Four particles on a line with contact forces, of masses 3, 1, 1 and ∞

In the 1D continuum (ħ = 1), four particles with masses 3, 1, 1 and ∞ have
H = p₁²/6 + p₂²/2 + p₃²/2 + δ(x₁₂) − δ(x₁₃) − 2δ(x₁₄) − δ(x₂₃) − 2δ(x₂₄) − δ(x₃₄).
E is the bottom of the spectrum, with particle 4 fixed, with no exchange symmetry imposed. Here xᵢⱼ = xᵢ − xⱼ.

Final and intermediate bounds are rounded outwards (lower ones down, upper ones up). Percentage gaps come from the printed bounds.

1. Pairs. If the momentum k is conjugate to a separation x, the lowest level of ak² − gδ(x) is −g²/(4a). A sum of such terms is at least the sum of their minima, and repulsions can be dropped. If each particle splits its kinetic energy equally among its attractive pairs, they get a = 1/4, 1/12, 5/12, 1/4, 1/6, and E ≥ −(1/(1/4) + 4/(1/12) + 1/(5/12) + 4/(1/4) + 1/(1/6))/4 = −19.1.

2. Local energy. The kinks of ψ = exp(−(1/4)(−3|x₁₂| + 3|x₁₃| + 24|x₁₄| + 2|x₂₃| + 8|x₂₄| + 4|x₃₄|)) cancel every δ. With the particles in a given order, ψ decays along each gap at a rate that sums the coefficients across it. Let Q = Σ (change of rate at a particle)²/(its mass). With rates in units of 1/4, Hψ/ψ = −(1/32)Q. Up to symmetry the orders are
1234: rates 24, 37, 36; Q = 24²/3 + 13² + 1² = 362
1243: rates 24, 37, 9; Q = 24²/3 + 13² + 9² = 442
1324: rates 24, 27, 36; Q = 24²/3 + 3² + 9² = 282
1342: rates 24, 27, 7; Q = 24²/3 + 3² + 7² = 250
1423: rates 24, 12, 9; Q = 24²/3 + 3² + 9² = 282
1432: rates 24, 12, 7; Q = 24²/3 + 5² + 7² = 266
2134: rates 7, 37, 36; Q = 7² + 30²/3 + 1² = 350
2143: rates 7, 37, 9; Q = 7² + 30²/3 + 9² = 430
2314: rates 7, 12, 36; Q = 7² + 5² + 24²/3 = 266
2413: rates 7, 27, 9; Q = 7² + 18²/3 + 9² = 238
3124: rates 9, 27, 36; Q = 9² + 18²/3 + 9² = 270
3214: rates 9, 12, 36; Q = 9² + 3² + 24²/3 = 282
By Barta's inequality the worst order, 1243, gives E ≥ −(1/32)·442 = −221/16 ≥ −13.82.

3. The same ψ as a trial state. An order's weight is its relative multiplicity (1 unless marked) over the product of its rates:
Σ weights = 1/31968 + 1/7992 + 1/23328 + 1/4536 + 1/2592 + 1/2016 + 1/9324 + 1/2331 + 1/3024 + 1/1701 + 1/8748 + 1/3888 ≤ 0.0031280,
Σ weights·Q = 362/31968 + 442/7992 + 282/23328 + 250/4536 + 282/2592 + 266/2016 + 350/9324 + 430/2331 + 266/3024 + 238/1701 + 270/8748 + 282/3888 ≥ 0.92785,
so E ≤ −(1/32)·0.92785/0.0031280 ≤ −9.26.

Result: −13.82 ≤ E ≤ −9.26. Relative to the trial state's total binding, 9.26, the gaps are 106% (equal shares) and 49.2% (local energy). Orders equivalent to 1243 hold 4.0% of ψ², and those equivalent to 2413, with the largest weight, hold 18.8%.

The same argument bounds each pair of fragments. Their largest Q (0 for one without attraction) add up to one of these values, each shown for one split:
234 and 1: 10² + 6² = 136
134 and 2: 27²/3 + 7² = 292
124 and 3: 21²/3 + 11² = 268
123 and 4: 5² + 5² = 50
34 and 12: 4² = 16
24 and 13: 8² + 3²/3 + 3² = 76
23 and 14: 2² + 2² + 24²/3 = 200
So the break-up threshold is at least −(1/32)·292 ≥ −9.13, and the cluster is bound by at least 0.13.

Second case. Four particles with masses 3, 1, 1 and ∞ have
H = p₁²/6 + p₂²/2 + p₃²/2 − 3δ(x₁₂) − 2δ(x₁₃) − δ(x₁₄) − δ(x₂₃) − 2δ(x₃₄).

1. Pairs. If each particle splits its kinetic energy equally among its attractive pairs, they get a = 11/36, 2/9, 1/18, 5/12, 1/6, and E ≥ −(9/(11/36) + 4/(2/9) + 1/(1/18) + 1/(5/12) + 4/(1/6))/4 = −1263/55 ≥ −22.97.

2. Local energy. The kinks of ψ = exp(−(1/4)(9|x₁₂| + 6|x₁₃| + 12|x₁₄| + 2|x₂₃| + 8|x₃₄|)) cancel every δ. With rates in units of 1/4, Hψ/ψ = −(1/32)Q. Up to symmetry the orders are
1234: rates 27, 20, 20; Q = 27²/3 + 7² = 292
1243: rates 27, 20, 16; Q = 27²/3 + 7² + 16² = 548
1324: rates 27, 31, 20; Q = 27²/3 + 4² + 11² = 380
1342: rates 27, 31, 11; Q = 27²/3 + 4² + 11² = 380
1423: rates 27, 23, 16; Q = 27²/3 + 7² + 16² = 548
1432: rates 27, 23, 11; Q = 27²/3 + 12² + 11² = 508
2134: rates 11, 20, 20; Q = 11² + 9²/3 = 148
2143: rates 11, 20, 16; Q = 11² + 9²/3 + 16² = 404
2314: rates 11, 23, 20; Q = 11² + 12² + 3²/3 = 268
2413: rates 11, 31, 16; Q = 11² + 15²/3 + 16² = 452
3124: rates 16, 31, 20; Q = 16² + 15²/3 + 11² = 452
3214: rates 16, 23, 20; Q = 16² + 7² + 3²/3 = 308
By Barta's inequality a worst order, 1243, gives E ≥ −(1/32)·548 = −137/8 ≥ −17.13.

3. The same ψ as a trial state.
Σ weights = 1/10800 + 1/8640 + 1/16740 + 1/9207 + 1/9936 + 1/6831 + 1/4400 + 1/3520 + 1/5060 + 1/5456 + 1/9920 + 1/7360 ≤ 0.0017527,
Σ weights·Q = 292/10800 + 548/8640 + 380/16740 + 380/9207 + 548/9936 + 508/6831 + 148/4400 + 404/3520 + 268/5060 + 452/5456 + 452/9920 + 308/7360 ≥ 0.65558,
so E ≤ −(1/32)·0.65558/0.0017527 ≤ −11.68.

Result: −17.13 ≤ E ≤ −11.68. Relative to the trial state's total binding, 11.68, the gaps are 96.7% (equal shares) and 46.7% (local energy). Orders equivalent to 1243 hold 6.6% of ψ², and those equivalent to 2143, with the largest weight, hold 16.2%.

The same argument bounds each pair of fragments. Their largest Q add up to one of these values, each shown for one split:
234 and 1: 2² + 10² = 104
134 and 2: 18²/3 + 14² = 304
124 and 3: 21²/3 + 9² = 228
123 and 4: 15²/3 + 4² + 11² = 212
34 and 12: 8² + 9²/3 + 9² = 172
24 and 13: 6²/3 + 6² = 48
23 and 14: 2² + 2² + 12²/3 = 56
So the break-up threshold is at least −(1/32)·304 = −9.5, and the cluster is bound by at least 2.18.

Third case. Four particles with masses 1, 1, 3 and ∞ have
H = p₁²/2 + p₂²/2 + p₃²/6 − 4δ(x₁₃) − δ(x₁₄) − 2δ(x₂₃) − δ(x₂₄) − δ(x₃₄).

1. Pairs. If each particle splits its kinetic energy equally among its attractive pairs, they get a = 11/36, 1/4, 11/36, 1/4, 1/18, and E ≥ −(16/(11/36) + 2/(1/4) + 4/(11/36) + 1/(1/18))/4 = −503/22 ≥ −22.87.

2. Local energy. The kinks of ψ = exp(−(1/2)(6|x₁₃| + 2|x₁₄| + 3|x₂₃| + 2|x₂₄| + 6|x₃₄|)) cancel every δ. With rates in units of 1/2, Hψ/ψ = −(1/8)Q. Up to symmetry the orders are
1234: rates 8, 13, 10; Q = 8² + 5² + 3²/3 = 92
1243: rates 8, 13, 15; Q = 8² + 5² + 15²/3 = 164
1324: rates 8, 11, 10; Q = 8² + 3²/3 + 1² = 68
1342: rates 8, 11, 5; Q = 8² + 3²/3 + 5² = 92
1423: rates 8, 14, 15; Q = 8² + 1² + 15²/3 = 140
1432: rates 8, 14, 5; Q = 8² + 9²/3 + 5² = 116
2134: rates 5, 13, 10; Q = 5² + 8² + 3²/3 = 92
2143: rates 5, 13, 15; Q = 5² + 8² + 15²/3 = 164
2314: rates 5, 14, 10; Q = 5² + 9²/3 + 4² = 68
2413: rates 5, 11, 15; Q = 5² + 4² + 15²/3 = 116
3124: rates 15, 11, 10; Q = 15²/3 + 4² + 1² = 92
3214: rates 15, 14, 10; Q = 15²/3 + 1² + 4² = 92
By Barta's inequality a worst order, 1243, gives E ≥ −(1/8)·164 = −20.5.

3. The same ψ as a trial state.
Σ weights = 1/1040 + 1/1560 + 1/880 + 1/440 + 1/1680 + 1/560 + 1/650 + 1/975 + 1/700 + 1/825 + 1/1650 + 1/2100 = 79/5775 ≤ 0.013680,
Σ weights·Q = 92/1040 + 164/1560 + 68/880 + 92/440 + 140/1680 + 116/560 + 92/650 + 164/975 + 68/700 + 116/825 + 92/1650 + 92/2100 = 8186/5775 ≥ 1.4174,
so E ≤ −(1/8)·1.4174/0.013680 = −1865/144 ≤ −12.95.

Result: −20.5 ≤ E ≤ −12.95. Relative to the trial state's total binding, 12.95, the gaps are 76.6% (equal shares) and 58.3% (local energy). Orders equivalent to 1243 hold 4.7% of ψ², and those equivalent to 1342, with the largest weight, hold 16.6%.

The same argument bounds each pair of fragments. Their largest Q add up to one of these values, each shown for one split:
234 and 1: 5² + 9²/3 = 52
134 and 2: 8² + 12²/3 = 112
124 and 3: 2² + 2² = 8
123 and 4: 6² + 3² + 9²/3 = 72
34 and 12: 6²/3 = 12
23 and 14: 3² + 3²/3 + 2² = 16
So the break-up threshold is at least −(1/8)·112 = −14, which is too low for −12.95 to prove binding.